A dilute three-dimensional Bose gas with two repulsive steps

Spinless bosons fill space, with ħ = mass = 1 and a pair potential v(r) that is 9 up to r = 0.3, 1 up to r = 1 and 0 beyond. We bound the ground-state energy per particle, e, in the thermodynamic limit, at the densities n = 0.0002, n = 10⁻⁸, n = 2×10⁻¹¹ and n = 2×10⁻¹⁸.

Bounds on e are rounded outwards (lower ones down, upper ones up), and the gaps between them come from the printed numbers. Each k² is rounded down.

Solve ∇²f = vf outwards, with sinh(κr)/r and cosh(κr)/r, κ = √v: κ = 3 gives f′/f = 0.8549 at r = 0.3 and κ = 1 gives f′/f = 0.3572 at r = 1. Matching 1 − a/r gives the scattering length a = 0.3572/1.3572 = 0.2632. Energies marked * are in units of the dilute limit, 2πna. The mean field would give e* ≤ 1.541.

Dyson's lemma. If −∇²f + vf = k²f has f > 0 and f′ ≥ 0 up to R, then integrating along rays in the other particles' Voronoi cells gives H ≥ k²X/2, where X counts the particles with a neighbour within R. The others form a packing, so their share is at most √2/(nR³) (Hales), and e ≥ k²(1 − share)/2.

From above, take such an f with f′(b) just above 0, scaled to 1 from b on. Its product over pairs has e = (n/2)∫g(v − ½∇²ln f) (Jackson–Feenberg). The bracket is nonnegative, and as f ≤ 1 the pair distribution obeys g ≤ f²/(1 − h)², with h = n∫(1 − f²). So e ≤ e₂/(1 − h)², where e₂ = (n/2)∫(f′² + vf²).

Quantity | n = 0.0002 | n = 10⁻⁸ | n = 2×10⁻¹¹ | n = 2×10⁻¹⁸
na³ | 3.65×10⁻⁶ | 1.82×10⁻¹⁰ | 3.65×10⁻¹³ | 3.65×10⁻²⁰
R | 24 | 640 | 5500 | 1.2×10⁶
k² | 0.0000582 | 3.01×10⁻⁹ | 4.74×10⁻¹² | 4.56×10⁻¹⁹
packed share | 0.512 | 0.539 | 0.425 | 0.409
e* ≥ | 0.0429 | 0.0419 | 0.0412 | 0.0407
b | 8 | 200 | 2000 | 400000
h | 0.00858 | 0.000265 | 0.0000529 | 2.12×10⁻⁷
e₂* | 1.0408 | 1.0016 | 1.00016 | 1.0000
e* ≤ | 1.0589 | 1.0022 | 1.0003 | 1.0001

Cells (Lieb–Yngvason). In Neumann cells of side ℓ, keep a share η of the kinetic energy, with gap Δ = ηπ²/(2ℓ²), and turn the rest into UX, with U = (1 − η)k²/2. In the constant state |0⟩ of p particles, let q be the chance that a pair is within R, and q₀ ≤ 1 its value without walls. Then ⟨X⟩ ≥ x = p(q/q₀)(1 − (1 − q₀)^(p−1)), and counting pairs gives ⟨X²⟩/⟨X⟩ ≤ w = min(p, p(p − 1)q[2 + (p − 2)(4q₀ + (p − 3)q)]/x). Since X ≥ X|0⟩⟨0|X/⟨X⟩, the cell's energy Eₚ is at least the smaller root of E² − (Δ + Uw)E + ΔUx, and E₁ = 0. If Eₚ ≥ μp − c up to a p at which Eₚ ≥ μp, superadditivity extends that to all p, and e ≥ μ − c/(nℓ³). The tables show a few p, and their x, w and Eₚ* use unrounded inputs.

n = 0.0002: ℓ = 25, R = 8.1, k² = 0.00157 and η = 0.43 give Δ* = 10.3, U* = 1.35 and q = 0.09606. Take μ* = 0.3447.
p | 2 | 3 | 7 | 10
x | 0.1921 | 0.5353 | 2.843 | 5.052
w | 2.000 | 2.767 | 7.000 | 10.00
Eₚ* | 0.2091 | 0.5525 | 2.259 | 3.448
Eₚ* − μ*p | −0.4803 | −0.4816 | −0.1539 | 0.001
The worst of all p ≤ 10 is p = 3, so e* ≥ 0.3447 − 0.4816/3.125, which certifies 0.190.

n = 10⁻⁸: ℓ = 960, R = 150, k² = 2.34×10⁻⁷ and η = 0.21 give Δ* = 68.0, U* = 5.59 and q = 0.01332. Take μ* = 0.8889.
p | 2 | 4 | 8 | 16 | 24
x | 0.02663 | 0.1573 | 0.7109 | 2.862 | 6.192
w | 2.000 | 2.189 | 2.919 | 5.939 | 11.35
Eₚ* | 0.1281 | 0.7520 | 3.337 | 12.23 | 21.39
Eₚ* − μ*p | −1.6497 | −2.8036 | −3.7742 | −1.9924 | 0.0564
The worst of all p ≤ 24 is p = 8, so e* ≥ 0.8889 − 3.7742/8.84736, which certifies 0.462.

n = 2×10⁻¹¹: ℓ = 9700, R = 1100, k² = 5.93×10⁻¹⁰ and η = 0.11 give Δ* = 174, U* = 7.98 and q = 0.005359. Take μ* = 1.2336.
p | 2 | 9 | 18 | 35 | 52
x | 0.01072 | 0.3777 | 1.562 | 5.774 | 12.24
w | 2.000 | 2.448 | 3.860 | 9.349 | 18.98
Eₚ* | 0.078382 | 2.7491 | 11.205 | 38.102 | 65.424
Eₚ* − μ*p | −2.388818 | −8.3533 | −10.9998 | −5.074 | 1.2768
The worst of all p ≤ 52 is p = 18, so e* ≥ 1.2336 − 10.9998/18.25346, which certifies 0.630.

n = 2×10⁻¹⁸: ℓ = 3.9×10⁶, R = 140000, k² = 2.87×10⁻¹⁶ and η = 0.03 give Δ* = 2940, U* = 42.1 and q = 0.0001860. Take μ* = 1.748.
p | 2 | 59 | 118 | 302 | 486
x | 0.0003721 | 0.6331 | 2.540 | 16.43 | 41.86
w | 2.000 | 2.653 | 4.623 | 19.48 | 48.05
Eₚ* | 0.01522 | 25.89 | 103.7 | 654.8 | 1493
Eₚ* − μ*p | −3.48078 | −77.242 | −102.564 | 126.904 | 643.472
The worst of all p ≤ 486 is p = 118, so e* ≥ 1.748 − 102.564/118.638, which certifies 0.883.

Result | n = 0.0002 | n = 10⁻⁸ | n = 2×10⁻¹¹ | n = 2×10⁻¹⁸
e* ≥, cells reoptimized for Temple's Ux(Δ − Uw)/(Δ − Ux) | 0.166 | 0.440 | 0.622 | 0.882
best gap/upper bound | 82% | 54% | 37% | 12%